Moment hierarchy for the spin-1/2 Heisenberg model on the line graph of the NbO net, J = (1, 1)

Spins 1/2 sit on the infinite line graph of the NbO net (a site on each of its bonds, with two sites joined if those bonds meet). Its 3D cell has six sites (A1 to A6), and A4(−1,−1,−1) is A4 shifted by (−1,−1,−1) cells. Each cell's 18 bonds form two symmetry classes:
class 1, J₁ = 1: A1–A2, A1–A3, A1–A4, A1–A5, A2–A4(−1,−1,−1), A2–A5(0,−1,0), A2–A6(−1,−1,0), A3–A4(−1,0,0), A3–A5(0,0,1), A3–A6(−1,−1,0), A4–A6, A5–A6 (making a connected net)
class 2, J₂ = 1: A1–A6, A1–A6(−1,−1,0), A2–A3, A2–A3(0,−1,−1), A4–A5, A4–A5(1,0,1) (making chains)
H = Σ J Sᵢ·Sⱼ counts each bond once, with ħ = 1. Bound the ground-state energy per site, e.

Bounds and proved ranges are rounded outwards (lower ends down, upper ends up), and a tiny safety margin can shift even round values. Gaps and percentages come from the printed numbers.

Let c₁, c₂ be the means of ⟨S·S⟩ over each class. Then e = 2c₁ + c₂. Squares give a first bound. Their four-spin terms cancel by S×S = iS, and an unbonded pair is given its extreme S·S.
Let S be A1's spin, and L₁ the sum over A2, A3, A4, A5 and L₂ the sum over A6, A6(−1,−1,0). For U = −3S − 0.5 L₁ − 0.5 L₂ + iS×(L₁ + L₂) and V = 1.5 + S·(L₁ + L₂),
  0 ≤ U†·U + V² = 9 + 10S·L₁ + 10S·L₂ + L₁² + 2L₁·L₂ + L₂².
On average S·L₁ = 4c₁, S·L₂ = 2c₂, L₁² ≤ 5 + 4c₂, L₁·L₂ ≤ 1 + 4c₁ and L₂² ≤ 2, so 48c₁ + 24c₂ ≥ −18.
Multiplying by 1/24 gives e ≥ −0.7500.

Any state bounds e from above. These repeat a unit along the given cell vectors, perhaps with commuting or disjoint gates on top, so that interval arithmetic can evaluate them on the infinite lattice.
optimized unit | repeated by | e ≤
six unentangled spins | (1,0,0) (0,1,0) (0,0,1) | −0.25 + 10⁻⁶
six spins with 18 commuting gates exp(−iθSᶻSᶻ), one a bond, in local axes | (1,0,0) (0,1,0) (0,0,1) | −0.4331
one 14-site and one 4-site cluster | (1,1,−1) (1,0,1) (0,1,1) | −0.4106
one 14-site and one 4-site cluster joined by four 4-site gates | (1,1,−1) (1,0,1) (0,1,1) | −0.4651

The matrix ⟨P†Q⟩ over any list of operators is positive semidefinite in every state. A ground state averaged over symmetries keeps its energy, so entries can be equated under translations and 48 point operations, and many vanish or coincide by spin symmetries and time reversal. Optimizing over the remaining entries, or moments, is a semidefinite program, whose dual certificate is verified in interval arithmetic. The list is centred on A1, with 1 included, and reach is the sum of an operator's sites' distances from the centre, in bonds. For example, with A1, A2, A6 as sites 0 to 2, the matrix's real part, summed over components, includes
P \ Q | S₀ | S₁ | S₂ | iS₀×S₁ | iS₀×S₂
S₀ | 3/4 | c₁ | c₂ | −c₁ | −c₂
S₁ | c₁ | 3/4 | ⟨S₁·S₂⟩ | c₁ | 0
S₂ | c₂ | ⟨S₁·S₂⟩ | 3/4 | 0 | c₂
iS₀×S₁ | −c₁ | c₁ | 0 | 3/8 − (1/2)c₁ | (1/2)⟨S₁·S₂⟩
iS₀×S₂ | −c₂ | 0 | c₂ | (1/2)⟨S₁·S₂⟩ | 3/8 − (1/2)c₂

rung | operators added (how many) | moments | e ≥ | relative gap to −0.4651 | uncertified c₁, c₂ | seconds
1 | Sᵢ to reach 1 (7) | 5 | −0.7501 | 61% | −0.25, −0.25 | <0.1
2 | Sᵢ to reach 3 (75) | 63 | −0.7501 | 61% | −0.23, −0.29 | <0.1
3 | Sᵢ·Sⱼ on bonds to reach 4 (48) | 145 | −0.6354 | 37% | −0.21, −0.21 | <0.1
4 | Sᵢ×Sⱼ on bonds to reach 5 (102) | 524 | −0.5684 | 22% | −0.19, −0.19 | 0.4
5 | rank-2 SᵢSⱼ on bonds to reach 4 (48) | 524 | −0.5684 | 22% | −0.19, −0.19 | 0.5
6 | products of spins two steps apart to reach 2 (81) | 1007 | −0.5654 | 22% | −0.19, −0.19 | 2
7 | three-spin products to reach 2 (60) | 1196 | −0.5327 | 15% | −0.18, −0.18 | 2
8 | Sᵢ·Sⱼ on bonds to reach 6 (164); rank-2 SᵢSⱼ on bonds to reach 5 (102); products of spins two steps apart to reach 3 (189); three-spin products to reach 4 (284) | 4482 | −0.5233 | 13% | −0.17, −0.17 | 37
Rank 2 is the symmetric traceless part of the tensor product, and pairs two steps apart get all three products. Three-spin products live on connected triples, as Sᵢ(Sⱼ·Sₖ) and Sᵢ·(Sⱼ×Sₖ).

Starting from rung 7's −0.5327, each group of operators is either dropped or extended by one shell, and the extensions' gains were used to choose rung 8:
operators | e ≥ if dropped | next reach (how many) | moments | e ≥ if extended
Sᵢ | −0.5556 | 4 (169) | 1724 | −0.5327
Sᵢ·Sⱼ on bonds | −0.5328 | 5 (102) | 1426 | −0.5327
Sᵢ×Sⱼ on bonds | −0.5660 | 6 (164) | 1603 | −0.5326
rank-2 SᵢSⱼ on bonds | −0.5327 | 5 (102) | 1426 | −0.5327
products of spins two steps apart | −0.5329 | 3 (189) | 1850 | −0.5320
three-spin products | −0.5654 | 3 (140) | 1439 | −0.5238
Dropping Sᵢ×Sⱼ on bonds costs most, 0.0333 or 49% of that rung's gap. Of the extensions that were run, that of three-spin products gains most, 0.0089 or 13% of that rung's gap. Adding Sᵢ·Sⱼ on bonds gained 0.1147 at first, but only 0.0001 of that is lost by dropping them now.

Rung 8 raises the −0.7500 worked out above to −0.5233, with a separate certificate that isn't printed. So −0.5233 ≤ e ≤ −0.4651, which is 0.2151 to 0.2733 below the unentangled state's −0.25. Diagonalizing 18 sites with periods (1,1,2) (1,0,0) (0,1,−1) gives an uncertified −0.5196. Minimizing and maximizing a mean under rung 7 and e ≤ −0.4651 bounds it too.
symmetry-averaged mean | rung 8, uncertified | best trial state | proved range
c₁ | −0.174 | −0.248 | −0.342 to −0.001
c₂ | −0.174 | 0.031 | −0.462 to 0.216
S·S on A1–A2(0,1,0) (2 steps) | 0.033 | not run | −0.069 to 0.209
S·S on A1–A2(1,1,0) (2 steps) | 0.033 | not run | −0.199 to 0.150
S·S on A1–A6(−1,0,0) (3 steps) | −0.014 | not run | ≥ −0.368 (valid, but the solve stopped short)
S·S on A1–A1(1,0,0) (3 steps) | −0.008 | not run | ≥ −0.332
S·S on A1–A2(1,0,1) (4 steps) | 0.004 | not run | not run

At other values of the spin S, rung 7 and a state with commuting gates, its repeating unit and angles chosen afresh for each row, give these bounds, beside the rung's uncertified means, all divided by S²:
S | e/S² ≥ | e/S² ≤ | relative gap | c₁ | c₂ | S·S on A1–A2(0,1,0)
1 | −1.6010 | −1.3534 | 18% | −0.53 | −0.53 | 0.14
3/2 | −1.4045 | −1.2318 | 14% | −0.47 | −0.47 | 0.13
2 | −1.3052 | −1.1722 | 11% | −0.43 | −0.44 | 0.12
5/2 | −1.2452 | −1.1370 | 9.5% | −0.41 | −0.42 | 0.12
3 | −1.2050 | −1.1136 | 8.2% | −0.40 | −0.40 | 0.12